Spectral gap of a quantum graph with twelve vertices and 19 wires

The wires are AB, AE, AL, BC, BE, CD, CI, DF, DH, EH, FG, FJ, GJ, HI, IL, JK of length 1; CK, GL, KL of length 2. The Hamiltonian is −d²/dx², with ψ continuous and outgoing slopes that add up to zero at each vertex, so λ₁ = 0. Bound the gap λ₂. Then enclose the next levels.

Bounds are rounded outwards (lower ones down, upper ones up). Percentages and ratios come from the printed bounds.

No single cut disconnects the graph, so rearrangement compares it with a ring of the same length 22: λ₂ ≥ π²/121 ≥ 0.0815.

From above, take ψ linear on each wire, with A = −8, B = −9, C = −4, D = 0, E = −10, F = 9, G = 11, H = −6, I = −4, J = 11, K = 7, L = −1.

wire | ℓ | ∫ψ′² | ∫ψ | ∫ψ²
AB | 1 | 1 | −17/2 | 217/3
AE | 1 | 4 | −9 | 244/3
AL | 1 | 49 | −9/2 | 73/3
BC | 1 | 25 | −13/2 | 133/3
BE | 1 | 1 | −19/2 | 271/3
CD | 1 | 16 | −2 | 16/3
CI | 1 | 0 | −4 | 16
CK | 2 | 121/2 | 3 | 74/3
DF | 1 | 81 | 9/2 | 27
DH | 1 | 36 | −3 | 12
EH | 1 | 16 | −8 | 196/3
FG | 1 | 4 | 10 | 301/3
FJ | 1 | 4 | 10 | 301/3
GJ | 1 | 0 | 11 | 121
GL | 2 | 72 | 10 | 74
HI | 1 | 4 | −5 | 76/3
IL | 1 | 9 | −5/2 | 7
JK | 1 | 16 | 9 | 247/3
KL | 2 | 32 | 6 | 86/3
all | 22 | 861/2 | 1 | 1002

With its mean removed, λ₂ ≤ (861/2)/(1002 − 1²/22) = 1353/3149 ≤ 0.4297.

On all such functions, ∫ψ′² − 0.42∫ψ² has the diagonal (2.58, 2.58, 2.8, 2.58, 2.58, 2.58, 1.94, 2.58, 2.58, 2.58, 1.3, 2.16) and the off-diagonals −1.07 for ℓ = 1 and −0.64 for ℓ = 2. Of its pivots 2.58, 2.14, 2.26, 2.07, 0.748, 1.98, 1.36, −0.612, 10.3, 0.591, 0.221, 2.01, one is negative, so these functions' gap exceeds 0.42. The rest of a general ψ vanishes at the vertices, adds its energy without a cross term, and costs at least π²/4. By Cauchy–Schwarz, 1/λ₂ ≤ 1/0.42 + 4/π², so λ₂ ≥ 0.3589. Dividing the wires into equal elements, the same two arguments give:

length | nodes | lower | upper | width/upper | time
1 | 15 | 0.406 | 0.424 | 4.2% | 2 ms
1/2 | 37 | 0.4088 | 0.4132 | 1.1% | 3 ms
1/4 | 81 | 0.4094 | 0.4105 | 0.27% | 7 ms
1/8 | 169 | 0.40954 | 0.40982 | 0.068% | 20 ms

On a wire of length ℓ, a solution of energy k² is fixed by its end values, which allows an exact count. The number of levels below k² is Σ⌊kℓ/π⌋ plus the number of negative Gaussian pivots of the vertex matrix with diagonal Σ cot kℓ and off-diagonals −1/sin kℓ.

Here every kℓ is below π, so only the pivots count.

k | pivots, A to L | count
0.63999 | 4.03, 3.33, 3.49, 3.23, 1.14, 3.08, 2.08, −1.14, 14.5, 0.836, 0.096, 0.013 | 1
0.64 | 4.03, 3.33, 3.49, 3.23, 1.14, 3.08, 2.08, −1.14, 14.5, 0.836, 0.095, −0.0092 | 2

The count alone gives 0.409587 ≤ λ₂ ≤ 0.409600, and its lower bound is 5.0 times the first one.

The same count encloses the next levels, here beside Friedlander's lower bound (nπ/44)² and the levels ((n − 1)π/22)² of an interval, which are no bound in general.

n | Friedlander | interval | lower | upper
3 | 0.0458 | 0.0816 | 0.8205 | 0.8207
4 | 0.0815 | 0.184 | 0.8846 | 0.8847
5 | 0.127 | 0.326 | 1.211 | 1.212
6 | 0.183 | 0.510 | 1.674 | 1.675
7 | 0.249 | 0.734 | 2.248 | 2.249
8 | 0.326 | 0.999 | 2.514 | 2.515
9 | 0.412 | 1.31 | 3.096 | 3.097
10 | 0.509 | 1.65 | 3.798 | 3.799
11 | 0.616 | 2.04 | 4.314 | 4.315
12 | 0.734 | 2.47 | 4.457 | 4.459